Which operators carry a lower bound: 4 electrons in 5 orbitals of the molecule BC#C with its C2–C3 bond stretched to 2.50 Å

The molecule C₂H₃B (SMILES BC#C, with its heavy atoms numbered from the left), with its C2–C3 bond stretched from 1.21 to 2.50 Å. It lies in the yz plane. Bond lengths in Å: B–C2 1.50. We keep 4 electrons in 5 localized RHF/6-31G orbitals, and freeze the other 16. Filled in the mean field: 1 = πx(B–C2), 2 = py(C3). Empty: 3 = px(C3), 4 = py(C2), 5 = πx*(B–C2).

Let a_p and b_p remove an up and a down electron from orbital p, and E_pq = a_p†a_q + b_p†b_q. Then H = Σ h_pq E_pq + ½ Σ (pq|rs) (E_pq E_rs − δ_qr E_ps) is defined by these rounded integrals, with h_pq = h_qp and (pq|rs) = (qp|rs) = (rs|pq). Any others are set to zero. That can drop small repulsion integrals, apart from their mean field, which we add to h. With that and the rounding, this H is only a model of the active space. Energies are in millihartree.
h11 = −1244, h22 = −1242, h33 = −1256, h44 = −1230, h55 = −772, h13 = −11, h15 = 150, h24 = −13, h35 = 5
(11|11) = 484, (11|22) = 189, (11|33) = 189, (11|44) = 480, (11|55) = 378, (22|22) = 544, (22|33) = 515, (22|44) = 212, (22|55) = 147, (33|33) = 607, (33|44) = 208, (33|55) = 146, (44|44) = 604, (44|55) = 353, (55|55) = 443
(13|13) = 3, (14|14) = 23, (15|15) = 92, (23|23) = 29, (24|24) = 11, (45|45) = 9
(11|13) = −22, (11|15) = −86, (11|24) = 31, (11|35) = 9, (22|13) = 17, (22|15) = −32, (22|24) = −47, (33|13) = 22, (33|15) = −32, (33|24) = −43, (44|13) = −21, (44|15) = −110, (44|24) = 41, (44|35) = 10, (55|13) = −16, (55|15) = 30, (55|24) = 22, (55|35) = 2
(12|14) = 3, (12|23) = 2, (13|15) = 5, (13|24) = −4, (14|34) = −2, (14|45) = −13, (15|24) = −8, (15|35) = −6, (23|34) = −4

E₀ is the lowest energy of this finite-basis H for 4 electrons with total spin 0. ⟨H⟩ is linear in the moments γ_pq = ⟨E_pq⟩ and Γ(pq|rs) = ⟨E_pq E_rs⟩ − δ_qr γ_ps, the spin-free one- and two-electron reduced density matrices (RDMs). As H is real, we can take the state to be real, with γ_pq = γ_qp and Γ(pq|rs) = Γ(rs|pq) = Γ(qp|sr). Minimizing ⟨H⟩ over all values of the moments that meet a chosen set of necessary conditions is a semidefinite program, and gives a lower bound (the variational 2-RDM method, or bootstrap).

Our operators are the excitations E_pq, the triplet excitations M_pq = √6 b_p†a_q, the singlet pairs S_pq = b_q a_p + b_p a_q, the triplet pairs T_pq = √6 a_q a_p, the hole pairs S† and T†, and c_p = √2 a_p and c†. The square roots only clear fractions. Averaging a state over all directions of its spin leaves γ and Γ unchanged, so we always do so, for trial states too. Then γ and Γ determine the averages of our operators' products. Normal ordering gives
⟨E_pq†E_rs⟩ = δ_pr γ_qs + Γ(qp|rs)
⟨M_pq†M_rs⟩ = 3δ_pr γ_qs − Γ(qp|rs) − 2Γ(qs|rp)
⟨S_pq†S_rs⟩ = Γ(pr|qs) + Γ(ps|qr)
For holes, add 2δ_pq w_rs + 2δ_rs w_pq − δ_ps w_rq − δ_rq w_ps to each Γ(pq|rs), where w = δ − γ.

The N-representability conditions that we impose are:
- Sum rules, two for the number of electrons and one for the total spin: R = Σ γ_pp − 4, R_pq = Σ_r Γ(pq|rr) − 3γ_pq and V_pq = Σ_r Γ(pr|rq) are zero.
- Box bounds: 0 ≤ γ_pp ≤ 2, 0 ≤ Γ(pp|qq) ≤ 4, and any other γ is within ±1 and Γ within ±2.
- ⟨A†A⟩ ≥ 0 for each single operator A above.
- The square O†O has ⟨O†O⟩ ≥ 0 for every real combination O of the operators in a chosen basis, so that their moment matrix ⟨A†B⟩ is positive semidefinite. It has a block for each type of operator, and the constant 1 counts as type E. Complete blocks give the P (S, T), Q (S†, T†) and G (E, M) conditions.

This H is small enough to diagonalize, so we do that first. To make a trial state, we take the main kets of the exact lowest state, and optimize and round their amplitudes. This trial state, which we don't normalize, gives an upper bound. In its kets, pq creates the singlet pair a_p†b_q† + a_q†b_p†, and pp creates a_p†b_p†.
ψ = 50|13 24⟩ + 24|14 23⟩ + 15|13 22⟩ + 11|11 22⟩ + 10|11 24⟩ − 4|13 44⟩ − |11 44⟩ + |12 45⟩ − |22 55⟩ − |24 33⟩ + |24 35⟩
Its energy is U ≈ −3256.923. The orbitals hold 1.04, 1.06, 0.96, 0.94 and 0.00 electrons. By the gap we mean U minus the lower bound, and by a gain or loss a rise or fall of the lower bound. We also use E₀ to judge our progress and decide when to stop.

We start with all 111 operators in the basis. The bound is then −3261.04, and the gap is 4.12. Adding the T1 and T2 conditions as well, ⟨O†O + OO†⟩ ≥ 0 for every cubic O, would leave 0.787. The question is which of our operators the bound needs, if we let the gap grow to a limit of about 19.57. Choices are made before rounding, and ties or very near ties are broken arbitrarily. Gains, losses and computed bounds follow from the rounded gaps, so a very small gain or loss shows as zero. Moments, matrix entries, weights and other diagnostics are each rounded from unrounded values, so they can disagree in the last digits, or show as zero when small. Numbers are computed in floating point unless they are called proved. Proved bounds are rounded outwards, and the windows between them come from the printed numbers. By the minimizer we mean the optimal moments, taken near their analytic centre if they aren't unique.

Leaving aside the smallest blocks:
block | operators | gap without it | gap with no other block
E | 26 | 568 | 56.1
M | 25 | 6.74 | 918
S | 15 | 29.03 | 1363
S† | 15 | 6.29 | 1589
T | 10 | 4.22 | 3055
T† | 10 | 4.12 | 3062

The dual solution is a certificate: it writes ⟨H⟩ as the bound plus nonnegative terms, such as weighted squares. A term's slack is its value in ψ, so the slacks add up to the gap and show where the bound, or ψ, falls short. In a tight certificate, an operator's square can therefore have a large weight only if the operator nearly annihilates ψ. A certificate's split into squares isn't unique, so squares that we quote in different places can come from different splits.

These are some of the certificate's main squares:
weight | operator | slack
170 | E33 + 0.94 E22 − 0.45 E44 − 1.25 + … | 0.47
81 | S55 + 0.26 S11 + 0.12 S35 − 0.06 S13 + … | 0.06
47 | S45 − 0.29 S14 + 0.08 S34 − 0.04 S23 + … | 0.01
26 | E14 − 0.18 E45 + 0.15 E32 + 0.12 E12 + … | 0.32
15 | S14† + 0.24 S12† + 0.19 S23† + 0.04 S45† + … | 0.06
7.8 | S33 + 0.7 S22 − 0.3 S24 + 0.19 S35 + … | 0.11
5.8 | M22 + 0.99 M11 + 0.82 M33 + 0.76 M44 + … | 1.02
2.0 | S22† + 0.92 S33† + 0.44 S13† + 0.36 S44† + … | 0.16
1.8 | M15 + 0.68 M24 + 0.64 M13 + 0.42 M35 + … | 0.66
To see why E33 and the constant go together, note that E33|13 24⟩ = |13 24⟩. So this ket of ψ is annihilated by E33 − 1. Its square averages to 0.040 in ψ, against 1.0 for E33 alone.
Since S55 takes an electron from the nearly empty πx*(B–C2), it nearly annihilates ψ, and its square averages to only 0.0005 there.
Since S45 takes an electron from the nearly empty πx*(B–C2), it nearly annihilates ψ, and its square averages to only 0.0012 there.

We first remove the whole of blocks T, T†, c and c†, which leaves a gap of 4.22. We then try removing each operator in turn, and drop E55, M12, M14, M25, M32, M34, M52, M53, M54, M55, S25†, S34† and S35†, which add little. That leaves a gap of 4.28. From here we remove one operator at a time. Removing an operator is like adding an infinite ε to its diagonal entry in the moment matrix. As ε grows, the bound falls at the rate Z, the operator's diagonal entry in the certificate's Gram matrix. But Z shrinks as other operators take over, at first over the range r = −Z/(dZ/dε). So Zr is a rough guide to the loss. It is usually too low, and far too low if the others can't take over fully. One extra solve gives Z and r for every operator, from the interior-point solver's Hessian on the central path at a barrier weight of gap/200. The first time, we try every removal by solving again. After that we try the four with the least Zr, five at random, and those that lost least when last tried. We take the one that loses least, and the tables show it with a random sample of the others that we tried.

Next we remove S45†, which leaves a gap of 4.31.

With 67 operators left, the gap is 4.31. We try 9 removals, and show 8.
operator | Z | r | Zr | loss
E23 | 0.40 | 0.11 | 0.044 | 0.06
E31 | 0.035 | 1.2 | 0.042 | 0.07
E34 | 0.36 | 0.65 | 0.23 | 0.56
E44 | 27 | 0.11 | 3.0 | 4.97
E54 | 0.10 | 0.49 | 0.049 | 0.06
M41 | 0.032 | 1.1 | 0.035 | 0.05
M45 | 1.9 | 0.025 | 0.048 | 0.07
S55 | 100 | 0.37 | 37 | 16.88
We remove M41, which moves an electron from πx(B–C2) to py(C2) and flips its spin.

Next we remove these, with the gap after each: M45 → 4.39; M21 → 4.39; M23 → 4.39; M43 → 4.39.

With 62 operators left, the gap is 4.39. We try 10 removals, and show 6.
operator | Z | r | Zr | loss
E12 | 0.58 | 0.72 | 0.42 | 0.56
E23 | 0.41 | 0.11 | 0.045 | 0.05
E31 | 0.046 | 1.2 | 0.055 | 0.13
E52 | 0.10 | 0.69 | 0.069 | 0.07
M51 | 0.050 | 1.3 | 0.065 | 0.07
S22† | 1.5 | 0.15 | 0.23 | 0.35
We remove E23, which moves an electron from px(C3) to py(C3).
The new minimizer has Γ(14|25) = −0.08 (−0.01 in ψ; coefficient 0 in ⟨H⟩) and Γ(23|52) = −0.013 (0.019 in ψ; coefficient 0 in ⟨H⟩). For A = E25, B = E45, C = E23 and D = E41,
⟨A†A⟩ = γ55 + Γ(25|52) = 0.0210
⟨A†B⟩ = Γ(25|54) = 0.0029, ⟨B†B⟩ = γ55 + Γ(45|54) = 0.008
⟨A†C⟩ = γ35 + Γ(23|52) = −0.0309, ⟨B†C⟩ = Γ(23|54) = 0.015, ⟨C†C⟩ = γ33 + Γ(23|32) = 0.104
⟨A†D⟩ = Γ(14|25) = −0.075, ⟨B†D⟩ = γ15 + Γ(14|45) = −0.001, ⟨C†D⟩ = Γ(14|23) = 0.038, ⟨D†D⟩ = γ11 + Γ(14|41) = 0.31
So O = A − 0.5B + 0.3C + 0.2D has ⟨O†O⟩ = −0.0064, against 0.0056 in ψ.

With 61 operators left, the gap is 4.44. We try 11 removals, and show 7.
operator | Z | r | Zr | loss
E21 | 0.20 | 0.35 | 0.070 | 0.07
E31 | 0.048 | 1.2 | 0.058 | 0.15
M33 | 2.8 | 0.023 | 0.064 | 0.05
M44 | 2.6 | 0.021 | 0.055 | 0.05
S14 | 7.7 | 0.10 | 0.77 | 1.49
S23 | 2.0 | 0.14 | 0.28 | 0.88
S44† | 0.49 | 0.31 | 0.15 | 0.25
We remove M44, which flips the spin in py(C2).

Next we remove these, with the gap after each: M51 → 4.52; E53 → 4.57.

With 58 operators left, the gap is 4.57. We try 11 removals, and show 8.
operator | Z | r | Zr | loss
E21 | 0.25 | 0.38 | 0.10 | 0.10
E31 | 0.044 | 1.4 | 0.062 | 0.21
E32 | 1.0 | 0.16 | 0.16 | 3.70
E52 | 0.12 | 0.71 | 0.085 | 0.10
M11 | 0.35 | 0.59 | 0.21 | 0.33
M33 | 0.067 | 1.3 | 0.087 | 0.07
M35 | 1.3 | 0.049 | 0.064 | 0.32
S13 | 0.56 | 1.3 | 0.73 | 2.72
We remove M33, which flips the spin in px(C3).

Next we remove these, with the gap after each: E54 → 4.70; E21 → 4.80; E43 → 4.83.

With 54 operators left, the gap is 4.83. We try 12 removals, and show 6.
operator | Z | r | Zr | loss
E24 | 13 | 4.4 | 57 | 62.3
E41 | 0.43 | 0.25 | 0.11 | 0.12
E45 | 3.4 | 0.025 | 0.085 | 0.27
E52 | 0.18 | 0.78 | 0.14 | 0.24
M13 | 2.0 | 0.42 | 0.84 | 1.44
S55† | 0.064 | 2.3 | 0.15 | 0.14
We remove E41, which moves an electron from πx(B–C2) to py(C2).
The new minimizer has Γ(14|25) = −0.111 (−0.01 in ψ; coefficient 0 in ⟨H⟩), γ11 = 1.14, γ55 = 0.019, Γ(14|41) = −0.83 and Γ(25|52) = −0.007. For O = E25 + 0.3 E41,
⟨O†O⟩ = [γ55 + Γ(25|52)] + 0.09[γ11 + Γ(14|41)] + 0.6Γ(14|25) = 0.012 + 0.028 − 0.067 = −0.027, against 0.0065 in ψ.

With 53 operators left, the gap is 4.95. We try 10 removals, and show 6.
operator | Z | r | Zr | loss
E25 | 2.4 | 0.034 | 0.082 | 0.21
M15 | 1.9 | 0.067 | 0.13 | 0.28
M35 | 1.2 | 0.067 | 0.080 | 0.38
S12 | 0.12 | 1.2 | 0.14 | 0.19
S13† | 0.66 | 1.3 | 0.86 | 1.29
S55† | 0.062 | 2.3 | 0.14 | 0.13
We remove S55†, which puts a singlet pair into πx*(B–C2).
The new minimizer has γ11 = 1.16 (1.04 in ψ). For A = S11†, B = S15†, C = S13† and D = S55†,
⟨A†A⟩ = 4 − 4γ11 + 2Γ(11|11) = 0.0264
⟨A†B⟩ = −2γ15 + 2Γ(11|15) = −0.0991, ⟨B†B⟩ = 2 − γ11 − γ55 + Γ(11|55) + Γ(15|51) = 0.818
⟨A†C⟩ = −2γ13 + 2Γ(11|13) = 0.1151, ⟨B†C⟩ = −γ35 + Γ(11|35) + Γ(13|51) = 0.027, ⟨C†C⟩ = 2 − γ11 − γ33 + Γ(11|33) + Γ(13|31) = 1.27
⟨A†D⟩ = 2Γ(15|15) = −0.135, ⟨B†D⟩ = −2γ15 + 2Γ(15|55) = −0.14, ⟨C†D⟩ = 2Γ(15|35) = −0.10, ⟨D†D⟩ = 4 − 4γ55 + 2Γ(55|55) = 3.94
So O = A + 0.13B − 0.1C + 0.04D has ⟨O†O⟩ = −0.0017, against 0.023 in ψ.

Next we remove E31, which leaves a gap of 5.30.

With 51 operators left, the gap is 5.30. We try 11 removals, and show 6.
operator | Z | r | Zr | loss
E25 | 2.7 | 0.039 | 0.11 | 0.29
M11 | 0.079 | 1.1 | 0.087 | 0.15
M15 | 1.5 | 0.081 | 0.12 | 0.26
M22 | 0.25 | 1.9 | 0.48 | 1.00
M35 | 1.2 | 0.068 | 0.082 | 0.38
S12 | 0.14 | 1.0 | 0.14 | 0.21
We remove M11, which flips the spin in πx(B–C2).

Next we remove S12, which leaves a gap of 5.62.

With 49 operators left, the gap is 5.62. We try 13 removals, and show 9.
operator | Z | r | Zr | loss
E25 | 2.9 | 0.035 | 0.10 | 0.31
E32 | 0.69 | 0.59 | 0.41 | 5.60
E34 | 0.21 | 1.1 | 0.23 | 0.75
E45 | 3.4 | 0.040 | 0.14 | 0.32
M15 | 2.3 | 0.16 | 0.37 | 0.78
M24 | 1.5 | 1.1 | 1.7 | 2.80
M35 | 1.0 | 0.081 | 0.081 | 0.47
S33† | 1.3 | 0.39 | 0.51 | 1.09
S44† | 0.84 | 0.60 | 0.50 | 1.32
We remove E25, which moves an electron from πx*(B–C2) to py(C3).
The new minimizer has Γ(25|54) = 0.10 (0.00 in ψ; coefficient 0 in ⟨H⟩), γ55 = 0.03, Γ(25|52) = −0.01 and Γ(45|54) = −0.03. For O = E45 − 0.9 E25,
⟨O†O⟩ = [γ55 + Γ(45|54)] + 0.81[γ55 + Γ(25|52)] − 1.8Γ(25|54) = 0.000 + 0.016 − 0.180 = −0.164, against 0.002 in ψ.

Next we remove these, with the gap after each: E45 → 5.94; M35 → 6.22; M31 → 6.65.

With 45 operators left, the gap is 6.65. We try 10 removals, and show 7.
operator | Z | r | Zr | loss
E11 | 13 | 0.093 | 1.2 | 16.95
S35 | 5.6 | 0.059 | 0.33 | 5.54
S45 | 44 | 0.088 | 3.9 | 41.0
S12† | 0.47 | 0.91 | 0.43 | 0.46
S13† | 0.67 | 3.1 | 2.1 | 3.30
S23† | 0.79 | 0.32 | 0.25 | 0.37
S44† | 0.78 | 0.67 | 0.52 | 1.24
We remove S23†, which puts a singlet pair into py(C3) and px(C3).
The new minimizer has Γ(13|42) = −0.43 (0.06 in ψ; coefficient −8 in ⟨H⟩, counting every term with this moment) and Γ(13|22) = −0.08 (0.24 in ψ; coefficient 34 in ⟨H⟩). For A = S23†, B = S14† and C = S12†,
⟨A†A⟩ = 2 − γ22 − γ33 + Γ(22|33) + Γ(23|32) = 0.12
⟨A†B⟩ = Γ(12|43) + Γ(13|42) = −0.02, ⟨B†B⟩ = 2 − γ11 − γ44 + Γ(11|44) + Γ(14|41) = 0.06
⟨A†C⟩ = −γ13 + Γ(12|23) + Γ(13|22) = −0.46, ⟨B†C⟩ = −γ24 + Γ(11|24) + Γ(12|41) = −0.27, ⟨C†C⟩ = 2 − γ11 − γ22 + Γ(11|22) + Γ(12|21) = 1.22
So O = A + 0.8B + 0.5C has ⟨O†O⟩ = −0.24, against 0.064 in ψ.

With 44 operators left, the gap is 7.02. We try 9 removals, and show 5.
operator | Z | r | Zr | loss
E13 | 4.6 | 7.2 | 33 | 131.9
E42 | 1.3 | 6.3 | 8.2 | 17.48
S35 | 5.1 | 0.059 | 0.30 | 5.47
S12† | 0.30 | 0.45 | 0.14 | 0.09
S14† | 5.2 | 0.025 | 0.13 | 0.09
We remove S12†, which puts a singlet pair into πx(B–C2) and py(C3). That makes E11 matter more: its loss rises from 16.63 to 30.6.
The new minimizer has γ11 = 1.16 (1.04 in ψ) and Γ(11|44) = 0.85 (0.96 in ψ). For A = S14† and B = S12†,
⟨A†A⟩ = 2 − γ11 − γ44 + Γ(11|44) + Γ(14|41) = 0.062
⟨A†B⟩ = −γ24 + Γ(11|24) + Γ(12|41) = −0.342, ⟨B†B⟩ = 2 − γ11 − γ22 + Γ(11|22) + Γ(12|21) = 1.23
So O = A + 0.3B has ⟨O†O⟩ = −0.033, against 0.016 in ψ.

Next we remove these, with the gap after each: S14† → 7.11; E52 → 7.74; M15 → 8.11.

With 40 operators left, the gap is 8.11. We try 8 removals, and show 6.
operator | Z | r | Zr | loss
E14 | 33 | 0.26 | 8.6 | 6.76
E34 | 0.15 | 0.55 | 0.083 | 0.35
M13 | 4.1 | 1.0 | 4.1 | 6.55
M22 | 0.070 | 1.8 | 0.13 | 0.14
S22† | 1.5 | 0.25 | 0.38 | 0.67
S33† | 1.2 | 0.36 | 0.43 | 0.82
We remove M22, which flips the spin in py(C3).
The new minimizer has Γ(12|43) = 0.32 (−0.02 in ψ; coefficient 0 in ⟨H⟩) and Γ(13|24) = 0.56 (0.17 in ψ; coefficient −8 in ⟨H⟩). For A = M13, B = M42, C = M24 and D = M22,
⟨A†A⟩ = 3γ33 − 2Γ(11|33) − Γ(13|31) = 0.36
⟨A†B⟩ = −Γ(13|24) − 2Γ(14|23) = −0.57, ⟨B†B⟩ = 3γ22 − 2Γ(22|44) − Γ(24|42) = 1.31
⟨A†C⟩ = −2Γ(12|43) − Γ(13|42) = −0.29, ⟨B†C⟩ = −3Γ(24|24) = 0.13, ⟨C†C⟩ = 3γ44 − 2Γ(22|44) − Γ(24|42) = 0.48
⟨A†D⟩ = −2Γ(12|23) − Γ(13|22) = 0.18, ⟨B†D⟩ = −3Γ(22|24) = −1.30, ⟨C†D⟩ = 3γ24 − 3Γ(22|24) = −0.36, ⟨D†D⟩ = 3γ22 − 3Γ(22|22) = 2.36
So O = A + 0.7B + 0.6C + 0.4D has ⟨O†O⟩ = −0.24, against 0.76 in ψ.

Next we remove E34, which leaves a gap of 8.49.

With 38 operators left, the gap is 8.49. We try 8 removals, and show 6.
operator | Z | r | Zr | loss
1 | 325 | 0.042 | 14 | 126.5
E51 | 0.55 | 0.85 | 0.47 | 0.80
M42 | 0.66 | 4.2 | 2.8 | 4.36
S22† | 1.1 | 0.22 | 0.24 | 0.43
S24† | 0.53 | 0.59 | 0.31 | 1.19
S33† | 1.2 | 0.36 | 0.43 | 0.85
We remove S22†, which puts a singlet pair into py(C3).
The new minimizer has Γ(12|32) = −0.34 (0.00 in ψ; coefficient 4 in ⟨H⟩) and Γ(23|23) = −0.11 (0.00 in ψ; coefficient 29 in ⟨H⟩). For A = S22†, B = S13† and C = S33†,
⟨A†A⟩ = 4 − 4γ22 + 2Γ(22|22) = 0.33
⟨A†B⟩ = 2Γ(12|32) = −0.69, ⟨B†B⟩ = 2 − γ11 − γ33 + Γ(11|33) + Γ(13|31) = 1.34
⟨A†C⟩ = 2Γ(23|23) = −0.22, ⟨B†C⟩ = −2γ13 + 2Γ(13|33) = −0.16, ⟨C†C⟩ = 4 − 4γ33 + 2Γ(33|33) = 0.46
So O = A + 0.5B + 0.5C has ⟨O†O⟩ = −0.21, against 0.21 in ψ.

Next we remove S33†, which leaves a gap of 9.69.

With 36 operators left, the gap is 9.69. We try 10 removals, and show 7.
operator | Z | r | Zr | loss
E15 | 49 | 0.058 | 2.8 | 35.9
E51 | 0.63 | 0.80 | 0.50 | 0.97
S35 | 8.4 | 0.070 | 0.59 | 4.70
S44 | 14 | 0.15 | 2.1 | 32.4
S15† | 1.2 | 0.74 | 0.89 | 1.08
S24† | 0.57 | 0.55 | 0.31 | 1.45
S44† | 0.77 | 0.70 | 0.54 | 1.02
We remove E51, which moves an electron from πx(B–C2) to πx*(B–C2).
The new minimizer has Γ(15|24) = 0.19 (0.00 in ψ; coefficient −16 in ⟨H⟩) and Γ(15|15) = −0.14 (0.00 in ψ; coefficient 92 in ⟨H⟩). For A = E15, B = E35, C = E42 and D = E51,
⟨A†A⟩ = γ55 + Γ(15|51) = 0.038
⟨A†B⟩ = Γ(15|53) = −0.019, ⟨B†B⟩ = γ55 + Γ(35|53) = 0.045
⟨A†C⟩ = Γ(15|24) = 0.191, ⟨B†C⟩ = Γ(24|35) = 0.02, ⟨C†C⟩ = γ22 + Γ(24|42) = 1.66
⟨A†D⟩ = Γ(15|15) = −0.136, ⟨B†D⟩ = Γ(15|35) = −0.09, ⟨C†D⟩ = Γ(15|42) = −0.03, ⟨D†D⟩ = γ11 + Γ(15|51) = 1.27
So O = A + 0.6B − 0.1C + 0.1D has ⟨O†O⟩ = −0.017, against 0.026 in ψ.

Next we remove these, with the gap after each: S44† → 11.67; S24† → 12.29.

With 33 operators left, the gap is 12.29. We try 10 removals, and show 6.
operator | Z | r | Zr | loss
E24 | 14 | 7.0 | 98 | 106.3
E32 | 0.58 | 1.3 | 0.75 | 4.22
E35 | 11 | 0.14 | 1.5 | 41.6
S25 | 20 | 0.10 | 2.0 | 10.36
S35 | 11 | 0.092 | 1.0 | 22.3
S15† | 1.3 | 0.65 | 0.85 | 0.97
We remove S15†, which puts a singlet pair into πx(B–C2) and πx*(B–C2).
The new minimizer has γ11 = 1.25 (1.04 in ψ). For A = S11†, B = S15† and C = S13†,
⟨A†A⟩ = 4 − 4γ11 + 2Γ(11|11) = 0.06
⟨A†B⟩ = −2γ15 + 2Γ(11|15) = −0.26, ⟨B†B⟩ = 2 − γ11 − γ55 + Γ(11|55) + Γ(15|51) = 0.71
⟨A†C⟩ = −2γ13 + 2Γ(11|13) = 0.26, ⟨B†C⟩ = −γ35 + Γ(11|35) + Γ(13|51) = 0.10, ⟨C†C⟩ = 2 − γ11 − γ33 + Γ(11|33) + Γ(13|31) = 1.25
So O = A + 0.3B − 0.2C has ⟨O†O⟩ = −0.10, against 0.11 in ψ.

With 32 operators left, the gap is 13.26. We try 10 removals, and show 7.
operator | Z | r | Zr | loss
E11 | 17 | 0.12 | 2.0 | 35.0
E22 | 180 | 0.46 | 83 | 406
E35 | 8.5 | 0.17 | 1.4 | 41.7
S13 | 0.69 | 5.0 | 3.5 | 41.3
S35 | 11 | 0.12 | 1.3 | 22.1
S11† | 10 | 0.21 | 2.1 | 2.86
S13† | 0.55 | 2.6 | 1.4 | 2.86
We remove S11†, which puts a singlet pair into πx(B–C2).
The new minimizer has γ13 = −0.35 (0.20 in ψ; coefficient −22 in ⟨H⟩), γ11 = 1.15 (1.04 in ψ), γ33 = 1.02, Γ(11|11) = 0.30, Γ(11|13) = 0.26, Γ(11|33) = 1.19 and Γ(13|31) = 0.41. For O = S11† − 0.6 S13†,
⟨O†O⟩ = [4 − 4γ11 + 2Γ(11|11)] + 0.36[2 − γ11 − γ33 + Γ(11|33) + Γ(13|31)] − 1.2[2Γ(11|13) − 2γ13] = 0.00 + 0.51 − 1.46 = −0.95, against 0.50 in ψ.

Next we remove S13†, which leaves a gap of 16.12.

Every removal that we try now would take the gap past our limit, so we stop. A check of all the removals shows that the cheapest, of E12, would raise it to 19.58. We end with these 30 operators, for which the bound is −3273.04 and the gap is 16.12:
Block E: 1, E11, E12, E13, E14, E15, E22, E24, E32, E33, E35, E42, E44
Block M: M13, M24, M42
Block S: all but S12

Losses don't add. Two operators that can stand in for each other lose more together than the sum, and two that need each other lose less. We try a random 40 of the 301 pairs that share an orbital or a block. These are the three that lose most relative to the sum, the two that lose least, and three more at random:
A | B | without A | without B | without both
E12 | S23 | 3.46 | 16.0 | 36.4
E14 | S13 | 4.61 | 49.1 | 50.9
E22 | E33 | 409 | 601 | 657
E24 | S34 | 104.1 | 15.0 | 162.9
E35 | S55 | 42.5 | 226.0 | 300
E44 | S34 | 11.12 | 15.0 | 49.6
M13 | M24 | 6.51 | 4.74 | 6.51
S13 | S35 | 49.1 | 20.8 | 69.2

For a proof in whole numbers, we take the conditions that we chose, and leave out operators or split blocks wherever that loses little. We then search for whole numbers near their sum-of-squares certificate for 10⟨H⟩, by lattice reduction and simulated annealing, having found nothing good enough for 2⟨H⟩ or 4⟨H⟩. Each Gram matrix Z below is given by its lower triangle. It is positive semidefinite, since in Gaussian elimination every pivot is positive, and so Σ Z_AB ⟨A†B⟩ ≥ 0.

1: 6346
E33: −3424 2188
E22: −3442 2095 2094
E15: 348 218 218 1025
E44: −73 −297 −191 −432 354
E11: −3 −279 −259 −462 263 307
E24: 787 −520 −491 −80 94 70 130
E35: −28 −40 −54 −49 46 86 0 112
E13: −439 291 306 100 −41 −79 −66 −20 56
E42: 112 −90 −93 −80 32 35 24 0 −18 10
Pivots: 6346, 341, 61, 273, 16, 1.9, 0.75, 16, 0.34, 0.04

E14: 361
E32: 44 13
E12: 45 7 6
Pivots: 361, 7.6, 0.09

M13: 63
M24: 26 11
M42: 22 9 8
Pivots: 63, 0.27, 0.29

S55: 931
S15: 419 390
S44: 22 −65 320
S35: 43 −24 0 184
S33: 0 10 0 53 110
S22: 0 0 29 0 72 92
S11: 230 70 57 25 7 0 76
S24: 0 0 47 0 −20 −38 15 35
S13: −30 10 −10 0 26 10 −9 0 12
Pivots: 931, 201, 292, 172, 92, 34, 5.7, 0.04, 0.24

S45: 625
S25: 15 327
S23: 0 60 84
S14: −130 0 52 83
S34: 60 0 −25 −33 15
Pivots: 625, 327, 73, 20, 0.37

Sum rules: −6600 R + 2047 R11 − 272 R13 − 1076 R15 + 361 R22 + 410 R24 + 515 R33 − 12 R35 + 2144 R44 + 761 R55 − 87 V11 + 26 V13 + 81 V22 − 30 V24 + 112 V33 − 120 V35 − 127 V44 − 408 V55
Subtract the averages of all these from 10⟨H⟩. For example, these coefficients of 10⟨H⟩ split as follows:
Γ(11|13): −440 = −158 (E) − 36 (S) − 246 (sum rules)
Γ(11|24): 620 = 210 (E) + 410 (sum rules)
Γ(14|41): 230 = 361 (E) + 83 (S) − 214 (sum rules)
Γ(22|24): −940 = −1168 (E) − 152 (S) + 380 (sum rules)
Γ(23|32): 290 = 13 (E) + 84 (S) + 193 (sum rules)
Γ(24|33): −860 = −1220 (E) − 50 (S) + 410 (sum rules)
The remainder is −32746 + 26γ55 + Γ(11|11) + 582Γ(11|55) + 2Γ(13|13) + 2Γ(14|14) + 21Γ(22|55) + 2Γ(23|23) + 9Γ(44|44) + 2Γ(45|45), which by the box bounds is at least −32762.
So E₀ ≥ −32762/10. The computed bound was −3273.04, so this shorter proof gives up 3.16.

With the trial state, we have proved −3276.20 ≤ E₀ ≤ −3256.92, a window of 19.28. Our earlier diagonalization gave E₀ ≈ −3257.39, so the lower bound is off by 18.81 and the upper by 0.47.